Seven quantum particles joined as a network of 12 bonds: bounds from springs

Seven distinguishable particles of mass 1 move in the three-dimensional continuum at zero total momentum. They are bonded along 12, 13, 23, 25, 26, 35, 36, 37, 45, 46, 47, 56, and H = Σpᵢ²/2mᵢ + Σ_bonds v(r), with ħ = 1. Bound the ground-state energy E for v = ln r and v = r⁴.

Bounds are rounded outwards (lower ones down, upper ones up), and the constants in their formulas in the safe direction. Percentages come from the printed numbers.

If the kinetic energy is at least Σap², with each p conjugate to its bond, then E is at least the sum of the lowest levels e(a) of ap² + v. The naive split divides each particle's 1/2m equally among its bonds. Any springs kr²/2 on the bonds give a split that wastes nothing: if their ground state has ⟨r²⟩ = (3/2)D on a bond, then a = kD²/2 and p = Σₗ⟨rₗ·r⟩pₗ/⟨r²⟩ (optimized Hall–Post). In the tables D, a and e are rounded down in turn, and sums count each bond of a row. For k = 1 the normal modes' z = ω² solve (z − 5)(z⁵ − 19z⁴ + 136z³ − 454z² + 701z − 399) = 0, and are 1.45, 2.23, 3.65, 5, 5.34, 6.34, so Σω = ΣD ≈ 11.67.
bonds | naive a | D | a
12 | 1/4 + 1/8 = 3/8 | 1.06471 | 0.56680
13 | 1/4 + 1/10 = 7/20 | 1.04574 | 0.54678
23 | 1/8 + 1/10 = 9/40 | 0.86866 | 0.37728
25, 26 | 1/8 + 1/8 = 1/4 | 0.92283 | 0.42580
35, 36 | 1/10 + 1/8 = 9/40 | 0.88528 | 0.39186
37 | 1/10 + 1/4 = 7/20 | 1.08028 | 0.58350
45, 46 | 1/6 + 1/8 = 7/24 | 0.98920 | 0.48925
47 | 1/6 + 1/4 = 5/12 | 1.12231 | 0.62978
56 | 1/8 + 1/8 = 1/4 | 0.89442 | 0.39999

For v = ln r, scaling gives e(a) ≥ 1.04433 + (ln a)/2. The best springs obey k ∝ 1/D, solved by iteration (0.06 s) and rounded.
bond | naive e | e at k = 1 | tuned k | D | a | e
12 | 0.5539 | 0.7604 | 0.76 | 1.19161 | 0.53957 | 0.7358
13 | 0.5194 | 0.7424 | 0.77 | 1.17007 | 0.52708 | 0.7241
23 | 0.2985 | 0.5569 | 1 | 0.90101 | 0.40590 | 0.5935
25 (×2) | 0.3511 | 0.6174 | 0.95 | 0.95088 | 0.42948 | 0.6217
35 (×2) | 0.2985 | 0.5759 | 0.99 | 0.91242 | 0.41209 | 0.6010
37 | 0.5194 | 0.7749 | 0.72 | 1.24919 | 0.56177 | 0.7559
45 (×2) | 0.4282 | 0.6868 | 0.84 | 1.07348 | 0.48399 | 0.6814
47 | 0.6065 | 0.8131 | 0.68 | 1.32214 | 0.59433 | 0.7841
56 | 0.3511 | 0.5861 | 0.98 | 0.91863 | 0.41350 | 0.6027
Summing over bonds gives E ≥ 5.0044 (naive), 7.9940 (k = 1) and 8.0043 (tuned k). Parabolas α + 0.546 kr²/2 that touch v lie above it, so envelope theory gives Σα + (3/2)Σω ≤ −1.4983 + 16.2347 × √0.546, and E ≤ 10.4979. A Gaussian with variances sD has ⟨H⟩ ≤ 4.0587/s + 6 ln s + 4.6293, so E ≤ 8.2840 at s = 0.676. Write it as exp(−ρ²/4s). Any function of this hyperradius ρ sees at most −0.90194∇² + 12 ln ρ − 12.373 in 18 dimensions, the operator that reproduces those terms, so E ≤ 8.2291.
Thus 8.0043 ≤ E ≤ 8.2291. Relative to ⟨T⟩ = 6, the three splits fall short by 54%, 3.9% and 3.7%, and the envelope misses by 38%. Tuning the springs closes 4% of the gap left at k = 1.

For v = r⁴, scaling gives e(a) ≥ 3.79967 a^(2/3). The best springs obey k ∝ D, solved by iteration (0.05 s) and rounded.
bond | naive e | e at k = 1 | tuned k | D | a | e
12 | 1.975 | 2.60235 | 0.97 | 1.09746 | 0.58414 | 2.65515
13 | 1.887 | 2.54070 | 0.95 | 1.08163 | 0.55571 | 2.56829
23 | 1.405 | 1.98390 | 0.82 | 0.93246 | 0.35648 | 1.91030
25 (×2) | 1.507 | 2.15055 | 0.87 | 0.99006 | 0.42639 | 2.15253
35 (×2) | 1.405 | 2.03469 | 0.84 | 0.95237 | 0.38094 | 1.99671
37 | 1.887 | 2.65321 | 0.97 | 1.10606 | 0.59333 | 2.68293
45 (×2) | 1.671 | 2.35920 | 0.91 | 1.03943 | 0.49158 | 2.36669
47 | 2.119 | 2.79171 | 1 | 1.13692 | 0.64629 | 2.84029
56 | 1.507 | 2.06274 | 0.85 | 0.96225 | 0.39351 | 2.04040
Summing over bonds gives E ≥ 19.946 (naive), 27.72349 (k = 1) and 27.72922 (tuned k). Parabolas α + 3.6 kr²/2 that touch v lie below it, so envelope theory gives Σα + (3/2)Σω ≥ −7.906 + 16.648 × √3.6, and E ≥ 23.681. A Gaussian with variances sD has ⟨H⟩ ≤ 4.1621/s + 189.32 s², so E ≤ 28.079 at s = 0.222. Functions of its hyperradius see at most −0.92492∇² + 0.52589 ρ⁴ in 18 dimensions, so E ≤ 27.987.
Thus 27.72922 ≤ E ≤ 27.987. Relative to the best upper bound, the three splits fall short by 29%, 0.94% and 0.92%, and the envelope misses by 15%. Tuning the springs closes 2% of the gap left at k = 1.